Temple's bound with a proved gap for an open sawtooth chain of 4 triangles in the Hubbard model

The nine sites have one orbital each, and the 12 bonds are 1–2–3–4–5, 1–6, 2–6, 2–7, 3–7, 3–8, 4–8, 4–9 and 5–9. The Hamiltonian is H = −t Σ hᵢⱼ + U Σ nᵢ↑nᵢ↓, where hᵢⱼ = Σσ (c†ᵢσ cⱼσ + h.c.) hops along a bond. Here t = 1 and U = 1, so energies are in units of t.

With eight electrons and total spin 0, this finite lattice model has 5,292 multiplets, with energies E₀ ≤ E₁ ≤ …. We bound E₀ from both sides, using only products of the Hamiltonian with vectors.

Bounds are rounded outwards: lower ones (including Temple's ρ) down, and upper ones (the mean energies) up. Differences and percentages come from the printed numbers.

Temple's inequality says that a state with mean energy m and variance σ² gives E₀ ≥ m − σ²/(ρ − m), provided that m < ρ ≤ E₁. It follows from ⟨(H − E₀)(H − ρ)⟩ ≥ 0. A Ritz value for E₁ is an upper bound, so it can't serve as ρ. But the repulsion is positive, so no level Eⱼ falls as U grows, and at U = 0 all are known. The one-electron levels are −2.9474, −2.1701, −1.1593, −0.3111, 1 (twice), 1.2859, 1.4812 and 1.8208. Listing their occupations from the lowest up, the free singlets begin:

level | occupations | energy
E₀ | 2222 | −13.1758
E₁–E₂ | 22211, 222101 | −11.8647
E₃ | 2221001 | −11.5788
E₄ | 22210001 | −11.3835
E₅ | 222100001 | −11.0439
E₆–E₇ | 22121, 221201 | −11.0165
E₈ | 2212001 | −10.7306

The free E₁ gives ρ = −11.865, but at U = 1 the best trial state has m = −11.5045836, which is above it. So start from E₈ ≥ −10.731 and raise U in steps, with the start and the steps planned from the numerical low spectrum up to the final U. Eⱼ ≥ x means that at most j levels lie below x, so finding i of them in a window under x leaves at most j − i below the window, there and at all larger U. Residuals verify each value to 10⁻⁴ (0.1 s in all, without the planning).

U | known | eigenvalues found below that | conclusion
0.1 | E₈ ≥ −10.731 | −10.8238, −10.8238, −10.8715 | E₅ ≥ −10.872
0.25 | E₅ ≥ −10.872 | −10.9286, −11.0832 | E₃ ≥ −11.084
0.45 | E₃ ≥ −11.084 | −11.0928, −11.0928 | E₁ ≥ −11.093

So ρ = −11.093 is valid at U = 1, whereas such a chain from E₄ or E₅ is estimated to end near −11.52 or −11.35. The trial states are Lanczos vectors grown from the free ground singlet, which has Σ⟨nᵢ↑nᵢ↓⟩ = 4×0.168 + 2×0.163 + 0.181 + 2×0.318 = 1.815, and so m ≈ −13.1758 + 1×1.815. The tridiagonal matrix begins with −11.36, −5.37, −4.02, −0.96, −1.13 on its diagonal and 0.87, 2.27, 3.46, 4.61 beside it. Lehmann's bound is Temple's for the vector of the same Krylov space that makes it highest. Widths are shares of the 0.144 that m gains in all.

Lanczos steps | m ≥ E₀ | σ² | ρ − m | Temple | width | Lehmann | width
0 | −11.361 | 0.756 | 0.268 | −14.19 | 1965% | −14.19 | 1965%
1 | −11.484 | 0.102 | 0.391 | −11.75 | 185% | −11.72 | 164%
2 | −11.4999 | 0.0274 | 0.4069 | −11.568 | 47% | −11.551 | 35%
3 | −11.503 | 0.00759 | 0.410 | −11.522 | 13% | −11.517 | 9.7%
4 | −11.50406 | 0.00303 | 0.41106 | −11.5115 | 5.2% | −11.5087 | 3.2%
6 | −11.50450 | 0.000476 | 0.41150 | −11.5057 | 0.83% | −11.50518 | 0.47%
8 | −11.504575 | 0.000061 | 0.411575 | −11.50473 | 0.11% | −11.504666 | 0.063%
10 | −11.5045836 | 0.0000064 | 0.4115836 | −11.504600 | 0.011% | −11.504594 | 0.0072%

Taking E₀ ≈ −11.5045836, after one step the upper bound is off by 0.021 and Temple's by 0.25. The inequality allows the admixed states to sit at ρ, 0.412 above E₀, while their typical excitation energy σ²/(m − E₀) is 0.102/0.021 ≈ 4.9. The numerical E₁ ≈ −10.228 in place of ρ would narrow Temple's last bracket by a factor of 3.10. Temple's last bound is −11.504600, and Lehmann's best gives −11.504594 ≤ E₀ ≤ −11.5045836. This singlet is nondegenerate, with the next at least 0.4115836 higher.